Magnetization steps of spins 1 on a ring of 10 with one edge capped

All 11 sites have spin s = 1. H = Σ J Sᵢ·Sⱼ over 12 bonds:
J = 4 on 1–2, 1–10, 2–3, 3–4, 4–5, 5–6, 6–7, 7–8, 8–9, 9–10
J = 3 on 1–11, 2–11
Bound the lowest energy E(S) of each total spin. With M the total Sᶻ, which M are provably the ground state's in H − hM?

Bounds on E(S) are rounded outwards (lower ones down, upper ones up), and the largest ε is rounded up. Gaps, steps and percentages come from the printed numbers.

The polarized state has E(11) = 10×4 + 2×3 = 46. A magnon Σ uᵢS⁻ᵢ lowers this by ε if εuᵢ = Σⱼ J sⱼ(uᵢ − uⱼ). Here Σⱼ J sⱼ is 11 on {1,2}, 8 on {3…10} and 6 on {11}, which leads to ε(ε − 12)(ε⁴ − 29ε³ + 264ε² − 848ε + 704)(ε⁵ − 51ε⁴ + 956ε³ − 7952ε² + 27520ε − 27392) = 0. The largest ε is just under 17.3057. With each spin split into 2s spins 1/2, magnons are bosons whose hard cores and SᶻSᶻ repulsion (J > 0) only raise the energy, so E(11 − k) ≥ 46 − 17.3057k, and ε is the saturation field.

For S = 2, split H − 0.6M into solvable pieces, whose minima add up to a lower bound. S(A) sums the spins on the sites A, and a ⊗ b → c gives the sizes of two spins and of their sum. M′ is a piece's own M:
  0.3 S₁·S₁₀ − 0.3M′ is least at 1 ⊗ 1 → 0: 0.3×(−2) − 0.3×0 = −0.6; likewise S₂·S₃
  0.6 S₄·S₅ − 0.6M′ is least at 1 ⊗ 1 → 0: 0.6×(−2) − 0.6×0 = −1.2; likewise S₈·S₉
  0.6 S₆·S₇ − 0.6M′ is least at 1 ⊗ 1 → 0: 0.6×(−2) − 0.6×0 = −1.2
  0.6 S₁·S(2,10) is least at 1 ⊗ 2 → 1: 0.6×(−3) = −1.8; likewise S₂·S(1,3)
  0.2 S₁·S(10,11) − 0.3M′ is least at 1 ⊗ 2 → 1: 0.2×(−3) − 0.3×1 = −0.9; likewise S₂·S(3,11)
  2.9 S₃·S(2,4) is least at 1 ⊗ 2 → 1: 2.9×(−3) = −8.7; likewise S₁₀·S(1,9)
  1.1 S₄·S(3,5) is least at 1 ⊗ 2 → 1: 1.1×(−3) = −3.3; likewise S₉·S(8,10)
  2.3 S₅·S(4,6) is least at 1 ⊗ 2 → 1: 2.3×(−3) = −6.9; likewise S₈·S(7,9)
  1.7 S₆·S(5,7) is least at 1 ⊗ 2 → 1: 1.7×(−3) = −5.1; likewise S₇·S(6,8)
  1.4 S(1,2,11)² is least at spin 0: 1.4×0 = 0
Bonds in several pieces get their full J: 2.8 + 2×0.6 = 4 on 1–2; 2.9 + 0.6 + 0.3 + 0.2 = 4 on 1–10; 2.8 + 0.2 = 3 on 1–11; 2.9 + 1.1 = 4 on 3–4; 2.3 + 1.1 + 0.6 = 4 on 4–5; 2.3 + 1.7 = 4 on 5–6; 2×1.7 + 0.6 = 4 on 6–7 (and bonds equivalent by symmetry). The pieces' fields total 2×0.3 = 0.6 on 1, 2, 3, 10, 11; 0.6 on 4…9. Subtract the squares' s(s+1) terms, 8.4. The sum is −2×0.6 − 2×1.2 − 1.2 − 2×1.8 − 2×0.9 − 2×8.7 − 2×3.3 − 2×6.9 − 2×5.1 − 8.4 = −66.6, so at M = S, E(S) ≥ −66.6 + 0.6S.

A moment bound minimizes ⟨H⟩ requiring only ⟨O†O⟩ ≥ 0 for spin polynomials O of a given degree (at degree 3, scalars and vectors on connected sites), and that S² acts as S(S+1) in the moments used. From degree 2 it also uses two facts about a sector's lowest state: ⟨[H, Sᵢ·Sⱼ×Sₖ]⟩ = 0, and ⟨[O, [H, O]]⟩ ≥ 0 for O = Σ c Sᵢ·Sⱼ. At S = 2 the sizes are 30 (<0.1 s), 820 (1 s) and 1660 (3 s) moments. Certified bounds on E(S), with the pieces retuned for each S:
S | multiplets | magnons ≥ | pieces ≥ | degree 1 ≥ | degree 2 ≥ | degree 3 ≥ | trial ≤
10 | 10 | 28.694 | 27.000 | −7.505 | 27.878 | 28.687 | 28.695
9 | 55 | 11.388 | 11.000 | −22.181 | 11.587 | 12.741 | 13.032
8 | 209 | −5.918 | −5.000 | −35.252 | −3.072 | −1.946 | −1.415
7 | 605 | −23.223 | −21.000 | −46.719 | −16.096 | −14.997 | −14.344
6 | 1397 | −40.529 | −37.000 | −56.586 | −27.472 | −26.430 | −25.699
5 | 2640 | −57.835 | −47.500 | −64.852 | −37.175 | −36.237 | −35.475
4 | 4125 | −75.140 | −55.750 | −71.516 | −45.169 | −44.361 | −43.619
3 | 5313 | −92.446 | −63.000 | −76.574 | −51.407 | −50.737 | −50.040
2 | 5500 | −109.752 | −65.369 | −80.012 | −55.816 | −55.256 | −54.621
1 | 4213 | −127.057 | −66.000 | −81.790 | −58.301 | −57.730 | −57.379
0 | 1585 | −144.363 | −66.000 | −81.361 | −58.513 | −58.035 | −57.784

Relative to the spectrum's width, about 46 + 57.784 = 103.784, the worst gaps to the trial energies are 83% for magnons (at S = 0), 12% for pieces (at S = 3), 35% for degree 1 (at S = 10), 1.7% for degree 2 (at S = 6) and 0.73% for degree 3 (at S = 5).

M = S is lowest wherever its trial energy − hS is below the lower bound − hS′ of every other spin S′. That proves these steps below saturation:
  M = 0 between h = 0 and −57.73 + 57.784 = 0.054
  M = 1 between h = −57.379 + 58.035 = 0.656 and −55.256 + 57.379 = 2.123
  M = 2 between h = −54.621 + 57.73 = 3.109 and −50.737 + 54.621 = 3.884
  M = 3 between h = −50.04 + 55.256 = 5.216 and −44.361 + 50.04 = 5.679
  M = 4 between h = −43.619 + 50.737 = 7.118 and −36.237 + 43.619 = 7.382
  M = 5 between h = −35.475 + 44.361 = 8.886 and −26.43 + 35.475 = 9.045
  M = 6 between h = −25.699 + 36.237 = 10.538 and −14.997 + 25.699 = 10.702
  M = 7 between h = −14.344 + 26.43 = 12.086 and −1.946 + 14.344 = 12.398
  M = 8 between h = −1.415 + 14.997 = 13.582 and 12.741 + 1.415 = 14.156
  M = 9 between h = 13.032 + 1.946 = 14.978 and 28.694 − 13.032 = 15.662
  M = 10 between h = 28.695 − 12.741 = 15.954 and 46 − 28.695 = 17.305
The widest of these, at 1/11 of the full M, spans 8.5% of the saturation field.